Exactly solvable pieces for the mixed-spin (1/2, 5/2) Heisenberg model on a modulated dice lattice, J = (1/3, 1, 1/2, 1)

Spins 1/2 (A, B and D sites) and 5/2 (C sites) sit on an infinite dice lattice with a periodic pattern of couplings. Its 2D cell has six sites (A, B, C1, C2, D1, D2), and C1(−1,0) is C1 shifted by (−1,0) cells. Each cell's twelve bonds form four symmetry classes:
class 1, J₁ = 1/3: A–C1, A–C2 (making three-site paths)
class 2, J₂ = 1: B–C1, B–C1(−1,0), B–C2(0,1), B–C2(−1,1) (making one-dimensional strands)
class 3, J₃ = 1/2: A–D1, A–D1(1,0), A–D2, A–D2(1,0) (making one-dimensional strands)
class 4, J₄ = 1: B–D1, B–D2(0,1) (making three-site paths)
H = Σ J Sᵢ·Sⱼ counts each bond once, with ħ = 1. Bound the ground-state energy per site, e.

Decimal bounds are rounded outwards (lower ones down, upper ones up). Gaps and percentages come from the printed numbers.

Let cₖ be the mean of ⟨S·S⟩ over class k. The classes have 1/3, 2/3, 2/3 and 1/3 bonds per site, so e = (1/9)c₁ + (2/3)c₂ + (1/3)c₃ + (1/3)c₄. An operator inequality on a small piece, averaged over its symmetry copies, constrains c₁, c₂, c₃ and c₄ in any state. Minimizing e under such constraints gives a lower bound. A piece's sites are numbered as listed, and a sum of spins shares its letter with its quantum number.

Single bonds allow −7/4 ≤ c₁, c₂ ≤ 5/4 for spins 1/2 and 5/2 and −3/4 ≤ c₃, c₄ ≤ 1/4 for spins 1/2 and 1/2, so e ≥ −67/36, with the optimum c = (−7/4, −7/4, −3/4, −3/4).

Stars.
(a) On the four-arm star {A, D1, D2, D1(1,0), D2(1,0)}, K = S₂+S₃+S₄+S₅ and T = S₁+K give S₁·K = (1/2)T(T+1) − (1/2)K(K+1) − 3/8, with minimum −3/2 at (K, T) = (2, 3/2) (next −1 at (1, 1/2), then 0 at (0, 1/2)). Its four bonds of class 3 give 4c₃ ≥ −3/2, which the last optimum's −3 violates.
(b) On the six-arm star {A, D1, D2, D1(1,0), D2(1,0), C1, C2}, K = S₂+…+S₇ and T = S₁+K give S₁·K = (1/2)T(T+1) − (1/2)K(K+1) − 3/8, with minimum −4 at (K, T) = (7, 13/2) (next −7/2 at (6, 11/2), then −3 at (5, 9/2)). Its bonds 1–6, 1–7 (class 1) and 1–2, 1–3, 1–4, 1–5 (class 3) give 2c₁ + 4c₃ ≥ −4, which the last optimum's −13/2 violates.
(c) On the six-arm star {B, D1, D2(0,1), C1, C1(−1,0), C2(0,1), C2(−1,1)}, K = S₂+…+S₇ and T = S₁+K give S₁·K = (1/2)T(T+1) − (1/2)K(K+1) − 3/8, with minimum −6 at (K, T) = (11, 21/2) (next −11/2 at (10, 19/2), then −5 at (9, 17/2)). Its bonds 1–4, 1–5, 1–6, 1–7 (class 2) and 1–2, 1–3 (class 4) give 4c₂ + 2c₄ ≥ −6, which the last optimum's −17/2 violates.
By (a), (b) and (c), e = (1/36)(4c₃) + (1/18)(2c₁ + 4c₃) + (1/6)(4c₂ + 2c₄) ≥ −1/24 − 2/9 − 1 = −91/72, now at c = (−5/4, −11/8, −3/8, −1/4).

Complete multipartite pieces.
(d) On the square {A, B, D1, C1} (opposite corners first), K = S₁+S₂, L = S₃+S₄ and T = K+L give K·L = (1/2)T(T+1) − (1/2)L(L+1) − (1/2)K(K+1), with minimum −4 at (K, L, T) = (1, 3, 2) (next −3 at (1, 2, 1)). Its bonds 1–4 (class 1), 2–4 (class 2), 1–3 (class 3) and 2–3 (class 4) give c₁ + c₂ + c₃ + c₄ ≥ −4, which the last optimum's −13/4 satisfies.
They gain nothing, as c = (−5/4, −11/8, −3/8, −1/4) still satisfies all 3 inequalities kept for these pieces. The others are 4c₃ ≥ −2, from equal weights on the square {A, A(1,0), D1(1,0), D2(1,0)} (opposite corners first); and 4c₂ ≥ −6, from equal weights on the square {B, B(1,0), C1, C2(0,1)} (opposite corners first).

Trial states give upper bounds.
Put C1, C2, D1 and D2 down and A and B up in every cell. Then 2 of 2, 4 of 4, 4 of 4 and 2 of 2 bonds are antiparallel, so c = (−5/4, −5/4, −1/4, −1/4) and e ≤ −41/36 < −1.1388.
On each antiparallel bond, with i up and j down, now apply exp(−2iθ SˣᵢSʸⱼ), and write s = sin θ, u = cos θ. These gates commute, and a partner of spin S shortens a site's mean spin by u^(2S). Summing 2S over a site's partners gives m = 14 (A), 22 (B) and 3 (C1, C2, D1, D2). With g = uᵐ⁻¹, a gated bond's ⟨S·S⟩ is multiplied by gᵢgⱼ + s(gᵢ + gⱼ):
  c₁ = −(5/4)u¹⁵ − (5/4)su² − (5/4)su¹³
  c₂ = −(5/4)u²³ − (5/4)su² − (5/4)su²¹
  c₃ = −(1/4)u¹⁵ − (1/4)su² − (1/4)su¹³
  c₄ = −(1/4)u²³ − (1/4)su² − (1/4)su²¹
At s = 0.09, c ≈ (−1.39433, −1.35327, −0.27887, −0.27065) and e ≤ −1.2402.

Each row keeps the pieces above it, except in the last column. Gaps run from the exact fractions above to the −1.2402 of the gated state, relative to its magnitude.
pieces added | inequalities kept for these pieces (the strongest for each left side) | e ≥ | gap | e ≥ from these and single bonds
single bonds | 8 | −1.8612 | 50% | −1.8612
stars | 16 | −1.2639 | 1.9% | −1.2639
complete multipartite pieces | 3 | −1.2639 | 1.9% | −1.5556
The last column also rests on:
  for complete multipartite pieces, e = (2/9)c₄ + (1/9)(c₁ + c₂ + c₃ + c₄) + (1/18)(4c₃) + (5/36)(4c₂) ≥ −1/6 − 4/9 − 1/9 − 5/6 = −14/9
Of the inequalities kept in all rows together, 13 aren't printed above, as no bound in the table needs them.

So −1.2639 ≤ e ≤ −1.2402. The gated state leaves slack 0.3845 in (a), 0.0959 in (b) and 0.0456 in (c). Multiplied by 1/36, 1/18 and 1/6, that is 45%, 22% and 32% of the gap of 0.0237 (99% in all, owing to rounding). With e ≤ −1.2402, single bonds and the lettered inequalities force −1.677 ≤ c₁ ≤ −1.036; −1.625 ≤ c₂ ≤ −1.089; −0.375 ≤ c₃ ≤ −0.161.

Varying J₃ alone also uses:
  2c₁ ≥ −3, from equal weights on the two-arm star {A, C1, C2}
The bound is then a broken line:
J₃ | optimal c | e ≥
0 to 1/3 | (−3/2, −11/8, −1/4, −1/4) | −7/6 − (1/6)J₃
1/3 to 2 | (−5/4, −11/8, −3/8, −1/4) | −41/36 − (1/4)J₃